Proving Temple's hypothesis for ¹A′, ³A′ and ³A″ in LiHeH₂⁵⁺ (60° rhombus, R = 1.25 bohr)

Two electrons move in the continuum around fixed nuclei: He, Li, H(1) and H(2) go round a rhombus of side R, whose angle at He is 60°, where R = 1.25. In atomic units Ĥ = h₁ + h₂ + 1/r₁₂, with h = −∇²/2 − 2/r_He − 3/r_Li − 1/r_H(1) − 1/r_H(2). Energies omit the nuclear repulsion, 1/1.25 + 2/1.25 + 2·3/1.25 + 6/1.25 + 2/2.165 ≈ 12.924. The point group is Cs, with He at (0.94, 0, 0), Li at (−0.24, 0.41, 0), H(1) at (−1.18, −0.41, 0) and H(2) at (0, −0.82, 0). In each of the sectors ¹A′ (totally symmetric), ³A′ and ³A″ (transforming like z), the levels are E₀ ≤ E₁ ≤ …, with each multiplet counted once. How much repulsion must a bound on E₁ keep for Temple's inequality to bound E₀?

Bounds are rounded outwards (lower ones and ρ down, upper ones up). Gaps and widths come from the printed numbers, and the gaps are rounded up.

For a normalized ψ of K symmetrized correlated Gaussians, λ = ⟨Ĥ⟩ is an upper bound and r = (Ĥ − λ)ψ is the residual. If λ < ρ ≤ E₁, then (Ĥ − E₀)(Ĥ − ρ) ≥ 0, which gives Temple's E₀ ≥ λ − ‖r‖²/(ρ − λ). Even with half its kinetic energy, h is certified to stay above −13.2. So with T the electrons' kinetic energy and any s > 0, Ĥ + c ≥ (T + s)/2 for c = 26.4 + s/2. Dividing the product by Ĥ + c discounts the residual's short wavelengths, and gives the weighted bound E₀ ≥ λ − μ(ρ + c)/(ρ − λ) for a certified μ ≥ 2⟨r|(T + s)⁻¹|r⟩. Both norms are rounded up far enough to cover the rounding of λ.

The states of h below −2.11 are counted by the eigenvalues above 1 of its Birman–Schwinger kernel. Expanding that in 1540 Sturmians, with a bound on the rest, shows that eigenvalue number 13 is at most 0.96, so there are only 12: 9×a′ + 3×a″. Gaussian orbitals |i⟩ approximate those, and 3×a″ + 6×a′ more, marked °, allow for correlation. Bounds on their residuals prove h ≥ Σ eᵢ|i⟩⟨i| − 2.11(1 − P), where P projects on all 21. These are the main ones used below, with their radius about the centre of charge, their mean inverse distance from each kind of centre (which shows where they sit) and their e:

orbital | √⟨r²⟩ | ⟨1/r_He⟩ | ⟨1/r_Li⟩ | ⟨1/r_H(1)⟩ | ⟨1/r_H(2)⟩ | e
1a′ | 0.703 | 0.90 | 2.87 | 0.80 | 0.87 | −7.800
2a′ | 1.08 | 2.01 | 1.12 | 0.55 | 0.91 | −5.393
3a′ | 1.18 | 0.76 | 1.00 | 1.11 | 1.30 | −4.467
1a″ | 1.28 | 0.76 | 0.96 | 0.65 | 0.76 | −3.725
4a′ | 1.6 | 0.72 | 0.90 | 1.04 | 0.79 | −3.426
5a′ | 1.7 | 0.77 | 0.81 | 0.61 | 0.73 | −2.928
6a′ | 1.7 | 0.79 | 0.77 | 0.62 | 0.69 | −2.735
2a″ | 1.8 | 0.69 | 0.65 | 0.58 | 0.58 | −2.479
7a′ | 2.0 | 0.60 | 0.69 | 0.57 | 0.65 | −2.419
3a″ | 1.9 | 0.54 | 0.63 | 0.55 | 0.65 | −2.342
9a′ | 2.4 | 0.49 | 0.55 | 0.55 | 0.60 | −2.184
10a′° | 1.7 | 0.80 | 1.17 | 0.89 | 0.76 | −1.547
15a′° | 1.6 | 0.85 | 2.17 | 0.73 | 0.76 | −0.679

Without repulsion a configuration has its bare energy, the sum of its e. A state with an electron outside P is only known to lie above −7.800 − 2.11 = −9.910, a ceiling on every bound from these orbitals. Bazley's projection restores part of the repulsion: by Cauchy–Schwarz, 1/r₁₂ is at least the operator that is (Q r₁₂ Q)⁻¹ on a set Q of configurations and 0 elsewhere, so that replacement lowers every level. A bound is set either by an eigenvalue of the matrix inside Q or by something left outside. Q starts from the lowest two configurations. Each later step adds the lowest one outside if that holds the bound down, and otherwise the one that gains most at that step. The first few give a certificate: with their bare energies D on a diagonal and a rounded matrix M ≥ Q r₁₂ Q, completing squares in D + M⁻¹ − x leaves as many negative ones as there are eigenvalues below x. That is done with the exact M⁻¹ and shown rounded, without terms under 0.0005, and rounding M and x can leave it a little below the table's row for the same configurations. The conclusions use each table's last row, and not these short certificates. Each table also shows how far below λ the two bounds on E₀ fall with that ρ, rounded up.

¹A′ has 15·16/2 (a′⊗a′) + 6·7/2 (a″⊗a″) = 141 configurations. With K = 256 (63 s), λ = −13.979875, ‖r‖² = 0.461, s = 5, c = 28.9 and μ = 1.94×10⁻⁵.

added to Q | its bare energy | ρ set by | ρ | ρ − λ | Temple gap | weighted gap
nothing |  | 1a′ 2a′ | −13.193 | 0.786875 | 0.586 | 0.000388
(1a′)² | −7.800 − 7.800 = −15.600 | 1a′ 2a′ | −13.193 | 0.786875 | 0.586 | 0.000388
1a′ 2a′ | −7.800 − 5.393 = −13.193 | Q's matrix | −12.286 | 1.693875 | 0.273 | 0.000191
1a′ 15a′° | −7.800 − 0.679 = −8.479 | Q's matrix | −12.270 | 1.709875 | 0.270 | 0.000189
1a′ 7a′ | −7.800 − 2.419 = −10.219 | 1a′ 3a′ | −12.267 | 1.712875 | 0.270 | 0.000189
1a′ 3a′ | −7.800 − 4.467 = −12.267 | Q's matrix | −12.250 | 1.729875 | 0.267 | 0.000187
1a′ 6a′ | −7.800 − 2.735 = −10.535 | Q's matrix | −12.235 | 1.744875 | 0.265 | 0.000186
all 141 |  | Q's matrix | −12.151 | 1.828875 | 0.253 | 0.000178

Dropping the repulsion already gives ρ > λ. For the first three, with x = −12.272:

rows of M | rows of M⁻¹, to four decimals | diagonal of D + M⁻¹ − x
0.768  −0.182  −0.077 | 1.3648  0.2238  0.0961 | −1.9632
−0.182  1.175  −0.152 | 0.2238  0.8995  0.1063 | −0.0215
−0.077  −0.152  1.448 | 0.0961  0.1063  0.7069 | 4.4999

The quadratic form is about 4.500(v₃ + 0.021v₁ + 0.024v₂)² − 1.965(v₁ − 0.113v₂)² + 0.0009v₂². Outside Q nothing is below 1a′ 3a′ at −12.267, so E₁ ≥ −12.272, against the table's −12.270.

³A′ has 15·14/2 (a′⊗a′) + 6·5/2 (a″⊗a″) = 120 configurations. With K = 256 (58 s), λ = −12.388356, ‖r‖² = 0.404, s = 5, c = 28.9 and μ = 2.64×10⁻⁵.

added to Q | its bare energy | ρ set by | ρ | ρ − λ | Temple gap | weighted gap
nothing |  | 1a′ 3a′ | −12.267 | 0.121356 | 3.33 | 0.003619
1a′ 2a′ | −7.800 − 5.393 = −13.193 | 1a′ 3a′ | −12.267 | 0.121356 | 3.33 | 0.003619
1a′ 3a′ | −7.800 − 4.467 = −12.267 | Q's matrix | −11.551 | 0.837356 | 0.483 | 0.000547
1a′ 9a′ | −7.800 − 2.184 = −9.984 | Q's matrix | −11.539 | 0.849356 | 0.476 | 0.000540
3a′ 4a′ | −4.467 − 3.426 = −7.893 | Q's matrix | −11.534 | 0.854356 | 0.473 | 0.000537
3a′ 5a′ | −4.467 − 2.928 = −7.395 | Q's matrix | −11.530 | 0.858356 | 0.471 | 0.000535
3a′ 10a′° | −4.467 − 1.547 = −6.014 | Q's matrix | −11.527 | 0.861356 | 0.470 | 0.000533
all 120 |  | Q's matrix | −11.491 | 0.897356 | 0.451 | 0.000513

Dropping the repulsion already gives ρ > λ. For the first three, with x = −11.541:

rows of M | rows of M⁻¹, to four decimals | diagonal of D + M⁻¹ − x
1.377  −0.010  0.030 | 0.7264  0.0035  −0.0087 | −0.9256
−0.010  1.398  −0.266 | 0.0035  0.7308  0.0813 | 0.0048
0.030  −0.266  2.389 | −0.0087  0.0813  0.4277 | 1.9847

The quadratic form is about 1.985(v₃ − 0.004v₁ + 0.041v₂)² − 0.926(v₁ − 0.004v₂)² + 0.0015v₂². Outside Q nothing is below 1a′ 4a′ at −11.226, so E₁ ≥ −11.541, against the table's −11.539.

³A″ has 15·6 (a′⊗a″) = 90 configurations. With K = 256 (110 s), λ = −10.72481, ‖r‖² = 0.623, s = 5, c = 28.9 and μ = 5.82×10⁻⁵.

added to Q | its bare energy | ρ set by | ρ | ρ − λ | Temple gap | weighted gap
nothing |  | 1a′ 2a″ | −10.279 | 0.44581 | 1.40 | 0.00244
1a′ 1a″ | −7.800 − 3.725 = −11.525 | 1a′ 2a″ | −10.279 | 0.44581 | 1.40 | 0.00244
1a′ 2a″ | −7.800 − 2.479 = −10.279 | 1a′ 3a″ | −10.142 | 0.58281 | 1.07 | 0.00188
1a′ 3a″ | −7.800 − 2.342 = −10.142 | ceiling | −9.910 | 0.81481 | 0.765 | 0.00136

Dropping the repulsion already gives ρ > λ. For the first three, with x = −9.739:

rows of M | rows of M⁻¹, to four decimals | diagonal of D + M⁻¹ − x
1.402  −0.091  −0.127 | 0.7199  0.0355  0.0473 | −1.0661
−0.091  1.856  −0.010 | 0.0355  0.5406  0.0051 | 0.0006
−0.127  −0.010  1.939 | 0.0473  0.0051  0.5189 | 0.1159

The quadratic form is about −1.066(v₁ − 0.033v₂ − 0.044v₃)² + 0.118(v₃ + 0.057v₂)² + 0.0014v₂². Outside Q nothing is below the ceiling at −9.910, so E₁ ≥ −9.91.

Below, E₀ is enclosed by λ and the smallest gap. Separate Ritz calculations bound E₁ from above. The width of E₀'s enclosure is given relative to the ionization energy (the ion's ground energy, from a separate trial function, less this level's upper bound: −7.799 + 13.979 = 6.180 for ¹A′, −7.799 + 12.388 = 4.589 for ³A′, −7.799 + 10.724 = 2.925 for ³A″).

sector | leading configurations of E₀ → E₁ (uncertified) | E₀ | width | E₁ | E₁ − E₀
¹A′ | (1a′)² (95%) → 1a′ 2a′ (93%) | [−13.980053, −13.979875] | 0.0029% | [−12.151, −12.076] | [1.828, 1.905]
³A′ | 1a′ 2a′ (over 99%) → 1a′ 3a′ (99%) | [−12.388869, −12.388356] | 0.011% | [−11.491, −11.464] | [0.897, 0.925]
³A″ | 1a′ 1a″ (98%) → not identified | [−10.72617, −10.72481] | 0.046% | [−9.91, −9.666] | [0.814, 1.061]

The second Ritz value of ψ's Gaussians, −12.074 in ¹A′, −11.434 in ³A′ and −9.659 in ³A″, is above E₁ and would be a false ρ. The lowest triplet is ³A′, as the same methods give ³A″ ≥ −10.72617.